Grand potential of free fermions on the face-centred cubic lattice with second neighbours at T = 1/2

The infinite face-centred cubic lattice with second neighbours has a site at each integer (r₁,r₂,r₃). Bonds join sites that differ by (1,0,0), (0,1,0), (0,0,1), (1,−1,0), (1,0,−1), (0,1,−1), (1,−1,−1), (1,−1,1) or (1,1,−1). Spinless fermions hop with the one-particle matrix h, whose elements are −1 on every bond, with site energies 2 measured from the chemical potential. With Boltzmann's constant 1, bound W = 1 − T ln 2 − Ω, where Ω is the grand potential per site.

Bounds are rounded outwards (lower ones down, upper ones up), and the gaps between them come from the printed numbers.

Over h's eigenvalues ε, Ω = ⟨ε⟩/2 − T⟨ln 2cosh(ε/2T)⟩. So W is the mean of g(x) = (1/2) ln cosh(√x) over the spectrum of x = h². As a sum of T ln(1 + x/ν²) over Matsubara frequencies ν, g has derivatives of alternating sign. The largest absolute row sum of h is 20, so x ≤ 400.

Summing the squares in a row of hᵏ gives the diagonal of h²ᵏ.
h²: 2² + 18×1² = 22; h⁴: 22² + 36×4² + 12×3² + 24×2² + 6×1² = 1270; h⁶: 6×75² + 12×69² + 24×30² + 8×21² + 36×18² + 48×15² + 24×9² + 12×7² + 30×6² + 4² + 24×3² + 6×1² = 142324.

For k = 0, 1, …, the moments mₖ = ⟨xᵏ⟩ begin 1, 22, 1270, 142324, 22518262, 4119898852, 808616495284. The means of (400 − x)xᵏ begin 378, 7530, 365676, 34411338, 4887405948, 839343045516.

A Gauss, Radau or Lobatto rule replaces the spectrum by a few weighted nodes with the same moments up to order K, fixing none, one or both ends of x's range as nodes. The others are the roots of a polynomial that is orthogonal under the weight which vanishes at those ends. The rule integrates a Hermite interpolant of g, whose remainder has one sign, so rules with a node at 0 give lower bounds and the others upper bounds.
K = 1: Lobatto gives (189/200) g(0) + (11/200) g(400), so W ≥ 0.530.
   Gauss gives g(22), so W ≤ 1.999.
K = 2: Radau gives (393/635) g(0) + (242/635) g(635/11), so W ≥ 1.315.
   Radau gives 0.9945 g(1255/63) + 0.005471 g(400) ≈ 1.875 + 0.053, so W ≤ 1.928.
K = 3: Lobatto gives 0.5574 g(0) + 0.4412 g(48.56) + 0.001434 g(400) ≈ 0 + 1.384 + 0.014, so W ≥ 1.398.
   Gauss, from the roots of 131x² − 19064x + 253038, gives 0.9377 g(14.77) + 0.06231 g(130.8) ≈ 1.477 + 0.335, so W ≤ 1.812.
K = 4: Radau, from the roots of 126519x² − 26220857x + 695172647, gives 0.4013 g(0) + 0.57579 g(31.213) + 0.022881 g(176.04) ≈ 0 + 1.4089 + 0.1439, so W ≥ 1.552.
   Radau, from the roots of x² − 125.777x + 1538.17, gives 0.9169 g(13.73) + 0.08269 g(112.0) + 0.0003692 g(400) ≈ 1.381 + 0.409 + 0.004, so W ≤ 1.794.

Gaps are relative to the last row's midpoint, W ≈ 1.67, and some odd K are skipped.
K | W ≥ | W ≤ | gap/W
5 | 1.570 | 1.742 | 10%
6 | 1.612 | 1.733 | 7.2%
7 | 1.619 | 1.709 | 5.4%
8 | 1.640 | 1.705 | 3.9%
10 | 1.653 | 1.691 | 2.3%
12 | 1.660 | 1.682 | 1.3%
14 | 1.664 | 1.678 | 0.84%
These rules and 14 exact moments took 0.3 s. The high-temperature series begins 11/2 − 635/12 + 71162/45 − 191405227/2520 ≈ −74420, with growing terms. At K = 8, knowing only x ≤ 800 gives W ≤ 1.707, and having no ceiling W ≤ 1.709, which multiply the gap by 1.0 and 1.1.

The derivatives of ½√x tanh(√x/2T) and of √x alternate too. At K = 14, the first gives the energy −0.991 ≤ ⟨H − μN⟩ ≤ −0.948 per site, hence for the entropy s = (⟨H − μN⟩ − Ω)/T, 0.03 ≤ s ≤ 0.16. The second gives −1.016 ≤ Ω ≤ −0.951 at T = 0.